A strict-correlation bound on the ground state of three electrons hopping on 6 sites of a body-centred cubic lattice

A finite lattice model has three spin-polarized electrons, at most one per site. With coordinates in units of 1/√3, the sites are A (0,2,0), B (2,2,0), C (1,1,1), D (3,1,1), E (1,3,1), F (2,0,2). The screened pair energy 120 exp(−r/5)/r is rounded to w = 98, 82, 53, 43, 40 at squared distances r² = 1, 4/3, 8/3, 11/3, 4. A trap 20r² around C gives the rounded site energies v = A 20, B 20, C 0, D 27, E 27, F 20. With n_i counting the particles on site i, the Hamiltonian is Ĥ = T + Σ v_i n_i + W, where W is the total repulsion and T hops with amplitude −t = −5 along the bonds AC, AE, BC, BD, BE, CF, DF. E₀ is its lowest eigenvalue.

Bounds are rounded outwards (lower ones down, upper ones up). Gaps come from the printed numbers.

The pair energies are
   B  C  D  E  F
A 82 98 43 98 40
B    98 98 98 53
C       82 82 98
D          53 98
E             43

Upper bounds. Without hopping, the best configuration (list of occupied sites) is ABF, with repulsion 82 + 40 + 53 = 175 and site energy 60, so E₀ ≤ 235. A trial vector from diagonalizing 20 states gives E₀ ≤ 229.50, with ⟨n⟩ = A 0.97, B 0.84, C 0.02, D 0.09, E 0.10, F 0.99 (rounding makes them total 3.01). Gaps are relative to the 5.50 that hopping gains.

Lower bounds. For any potential u, Ĥ = (T + Σ (v_i + u_i) n_i) + (W − Σ u_i n_i). The first part describes free fermions, and is at least the sum of its lowest filled levels, which are rounded down here. The second is classical, and is at least its minimum over the 20 configurations.
1. Take u = 0. The filled levels sum to −3.52 + 16.44 + 17.39 = 30.31. The classical minimum is 175, at ABF. So E₀ ≥ 205.31 (gap 440%).
2. Take u = −v, which leaves bare hopping. The filled levels sum to −12.08 − 5.00 − 2.08 = −19.16. The classical minimum is 175 + 60 = 235, at ABF. So E₀ ≥ 215.84 (gap 248%).
3. Take the mean field of the trial occupations, Σ_{j≠i} w_ij ⟨n_j⟩, rounded and shifted: u = (26, 55, 192, 130, 128, 0). The filled levels sum to 19.67 + 45.59 + 74.19 = 139.45. The classical minimum is 217 − 450 = −233, at CDE. So E₀ ≥ −93.55 (gap 5874%).
4. Maximize over u, which is Kohn–Sham theory with the strictly correlated functional, and round: u = (2, 0, 34, 6, 6, 2). The filled levels sum to 13.54 + 20.06 + 20.76 = 54.36. The classical minimum is 175 − 4 = 171, at ABF (tied with ADF, AEF and CDE). So E₀ ≥ 225.36 (gap 75%).

Before u is rounded, mixtures of the free ground states and of the classical minima share one density, A 0.86, B 0.86, C 0.14, D 0.14, E 0.14, F 0.86 (uncertified). The determinant of the filled levels is itself a trial state, with energy at most 237.8, which is worse than not hopping at all. The gap of 4.14 has two sources: the trial vector lies 2.70 above step 4's sum of levels and 1.44 above its classical minimum. Eight of the vector's likeliest configurations are
configuration | repulsion W | Σu | W − Σu above its minimum | probability
ABF | 82 + 40 + 53 = 175 | 4 | 0 | 0.804
ADF | 43 + 40 + 98 = 181 | 10 | 0 | 0.072
AEF | 98 + 40 + 43 = 181 | 10 | 0 | 0.069
BEF | 98 + 53 + 43 = 194 | 8 | 15 | 0.023
ACF | 98 + 40 + 98 = 236 | 38 | 27 | 0.0086
BCF | 98 + 53 + 98 = 249 | 36 | 42 | 0.0062
ABD | 82 + 43 + 98 = 223 | 8 | 44 | 0.0061
DEF | 53 + 98 + 43 = 194 | 14 | 9 | 0.0033

Changing the hopping, with u optimized anew and each gap relative to that hopping's gain:
t | E₀ ≥, with u = 0 | E₀ ≥, best u | E₀ ≤ | gap
2 | 212.8 | 232.94 | 233.98 | 102%
5 | 205.3 | 225.36 | 229.50 | 75%
20 | 152.8 | 173.26 | 188.32 | 32%
50 | 39.5 | 60.24 | 82.43 | 15%
200 | −534.0 | −513.03 | −486.27 | 3.7%